Casimir inequalities for a spin-½ Heisenberg strip with three sites, one triangle and two squares per cell

Each cell n ∈ ℤ has spins aₙ, bₙ and cₙ of length ½ (ħ = 1), and

H = Σₙ [aₙ·bₙ + aₙ·cₙ + 2 (aₙ·bₙ₊₁ + bₙ·aₙ₊₁) + bₙ·cₙ + cₙ·aₙ₊₂].

Bound the ground-state energy per cell, e, in exact rationals by adding angular momenta.

Bounds and percentage ranges are rounded outwards (lower ends down, upper ends up), but a fraction's decimal after ≈ is rounded to the nearest. The gap and percentages come from the printed bounds.

Averaged over n, let x = ⟨aₙ·bₙ⟩, y = ⟨aₙ·cₙ⟩, z = ⟨aₙ·bₙ₊₁⟩, u = ⟨bₙ·cₙ⟩, v = ⟨bₙ·aₙ₊₁⟩ and w = ⟨cₙ·aₙ₊₂⟩, so that e = x + y + 2z + u + 2v + w. A block here is two groups of spins, with one coupling inside each and one between them. The pairs in a group of total length A add up to [A(A + 1) − Σs(s + 1)]/2, and groups of lengths A ≥ B have a scalar product in [−B(A + 1), AB]. A block's lowest level is a linear inequality on the means, and a linear program combines these.

Single bonds give x ≥ −3/4, y ≥ −3/4, z ≥ −3/4, u ≥ −3/4, v ≥ −3/4 and w ≥ −3/4, so e ≥ −3/4 − 3/4 − 3/2 − 3/4 − 3/2 − 3/4 = −6.

Blocks of three spins:
- (a₁ + b₁ + c₁)² ≥ 3/4 (spin ½ or more) puts its three pairs' sum at or above (3/4 − 3×3/4)/2, so x + y + u ≥ −3/4 (the last optimum had −9/4).
- b₂·(a₁ + a₃) ≥ −½×(1 + 1), so z + v ≥ −1 (was −3/2).
- a₃·(c₁ + b₄) ≥ −½×(1 + 1), so z + w ≥ −1 (was −3/2).
- a₃·(c₁ + b₂) ≥ −½×(1 + 1), so v + w ≥ −1 (was −3/2).
Then e = (x + y + u) + (3/2)(z + v) + (1/2)(z + w) + (1/2)(v + w) ≥ −3/4 − 3/2 − 1/2 − 1/2 = −13/4 = −3.25. An optimal point is x = −1/2, y = 1/4, z = −1/2, u = −1/2, v = −1/2, w = −1/2.

Blocks of four spins:
- a₃·(c₁ + b₂ + b₄) ≥ −½×(3/2 + 1), so z + v + w ≥ −5/4 (was −3/2).
Then e = (x + y + u) + (z + v) + (z + v + w) ≥ −3/4 − 1 − 5/4 = −3. An optimal point is x = −1/4, y = −1/4, z = −3/4, u = −1/4, v = −1/4, w = −1/4. Such blocks of five or six gain nothing in x, y, z, u, v and w alone.

Bring in the uncoupled p = ⟨cₙ·bₙ₊₁⟩, q = ⟨bₙ·bₙ₊₁⟩, r = ⟨bₙ·cₙ₊₁⟩ and t = ⟨bₙ·bₙ₊₂⟩, which must cancel in the end:
- With b₁ + b₂ + c₂ + b₃ of length 0, 1 or 2, 4 a₂·(b₁ + b₂ + c₂ + b₃) + b₁·b₂ + b₁·c₂ + b₁·b₃ + b₂·c₂ + b₂·b₃ + c₂·b₃ is at least 0 − 3/2 = −3/2, −4 − 1/2 = −9/2 or −6 + 3/2 = −9/2, so 4x + 4y + 4z + u + 4v + p + 2q + r + t ≥ −9/2.
- b₂·(a₁ + c₂ + a₃) ≥ −½×(3/2 + 1), so z + u + v ≥ −5/4.
- With b₁ + c₁ of length 0 or 1, −2 b₂·(b₁ + c₁) + b₁·c₁ is at least 0 − 3/4 = −3/4 or −1 + 1/4 = −3/4, so u − 2p − 2q ≥ −3/4.
- With b₂ + c₂ of length 0 or 1, −2 b₁·(b₂ + c₂) + b₂·c₂ is at least 0 − 3/4 = −3/4 or −1 + 1/4 = −3/4, so u − 2q − 2r ≥ −3/4.
- b₁·b₃ ≤ ½×½, so t ≤ 1/4.
Then e = (1/6)(4x + 4y + 4z + u + 4v + p + 2q + r + t) + (1/3)(x + y + u) + (1/3)(z + u + v) + (z + v + w) + (1/12)(u − 2p − 2q) + (1/12)(u − 2q − 2r) − (1/6)t ≥ −3/4 − 1/4 − 5/12 − 5/4 − 1/16 − 1/16 − 1/24 = −17/6 ≈ −2.8333. An optimal point is x = −1/4, y = −1/12, z = −7/12, u = −5/12, v = −1/4, w = −5/12, p = −1/12, q = 1/4, r = −1/12, t = 1/4.

All two-group blocks of up to six among nine consecutive spins (ordered a₁, b₁, c₁, a₂, …), with 24 unknowns, give e ≥ −2.6875 from 21 inequalities, a separate certificate that is not printed. The uncoupled p, q, r and t were picked with hindsight, by trying subsets of the means in this program's certificate.

From above, take products of blocks in which two groups at full length are coupled to their least total spin. The projection theorem gives the moments, and a bond between blocks has their product. Periods of 1, 2 and 3 cells were searched.
- Single spins, repeated every cell: point a₁ up and b₁, c₁ down. Then x = −1/4, y = −1/4, z = −1/4, u = 1/4, v = −1/4 and w = −1/4, so e ≤ −3/2 = −1.5.
- Pairs, repeated every two cells: couple b₁ with a₂ to a singlet, so that ⟨b₁·a₂⟩ = −3/4; point a₁, c₂ up and c₁, b₂ down. Then x = 0, y = (−1/4 + 0)/2 = −1/8, z = (−1/4 + 0)/2 = −1/8, u = (0 − 1/4)/2 = −1/8, v = (−3/4 − 1/4)/2 = −1/2 and w = (−1/4 + 0)/2 = −1/8, so e ≤ −13/8 = −1.625.
- Up to four spins, repeated every three cells: couple a₁ + a₃ (spin 1) with c₁ + b₂ (spin 1) to a singlet, so that, for example, ⟨a₁·c₁⟩ = −1/2; likewise b₁ + b₃ with a₂ + c₃; point c₂ up. Then x = 0, y = (−1/2 + 2×0)/3 = −1/6, z = (−2×1/2 + 0)/3 = −1/3, u = (2×0 − 1/2)/3 = −1/6, v = (−2×1/2 + 0)/3 = −1/3 and w = (−1/2 + 2×0)/3 = −1/6, so e ≤ −11/6 ≈ −1.8333.

Numerically, weighted clusters of 13 spins certify e ≥ −2.501 (2 s for the best cluster tried), and a matrix-product state of bond dimension 32 certifies e ≤ −2.372 (2 s). The gap between the rational bounds −2.6875 (from all two-group blocks) and −11/6 is 0.854, about 36% of |e| ≈ 2.372. By the numerical bounds, the rational lower bound's own error is 21 to 37% of that gap.

The matrix-product state has x = 0.067, y = −0.272, z = −0.394, u = −0.299, v = −0.397, w = −0.287, p = 0.202, q = −0.069, r = 0.171 and t = 0.175 (uncertified). Its excess over −17/6, which includes its own error, is the sum of each inequality's slack times its multiplier:

inequality | slack | multiplier | product
4x + 4y + 4z + u + 4v + p + 2q + r + t ≥ −9/2 | 0.627 | 1/6 | 0.105
x + y + u ≥ −3/4 | 0.246 | 1/3 | 0.082
z + u + v ≥ −5/4 | 0.160 | 1/3 | 0.053
z + v + w ≥ −5/4 | 0.172 | 1 | 0.172
u − 2p − 2q ≥ −3/4 | 0.185 | 1/12 | 0.015
u − 2q − 2r ≥ −3/4 | 0.247 | 1/12 | 0.021
t ≤ 1/4 | 0.075 | 1/6 | 0.013

These products, from the rounded means, add up to 0.461.

With coupling J on the x, y, u and w bonds, e = Jx + Jy + 2z + Ju + 2v + Jw. Leaving out the uncoupled pairs, the inequalities above give:

J | optimal x, y, z, u, v, w | e ≥
0 to 2 | −1/4, −1/4, −3/4, −1/4, −1/4, −1/4 | −2 − J
2 to 8 | −1/4, −1/4, −1/4, −1/4, −1/4, −3/4 | −1 − (3/2)J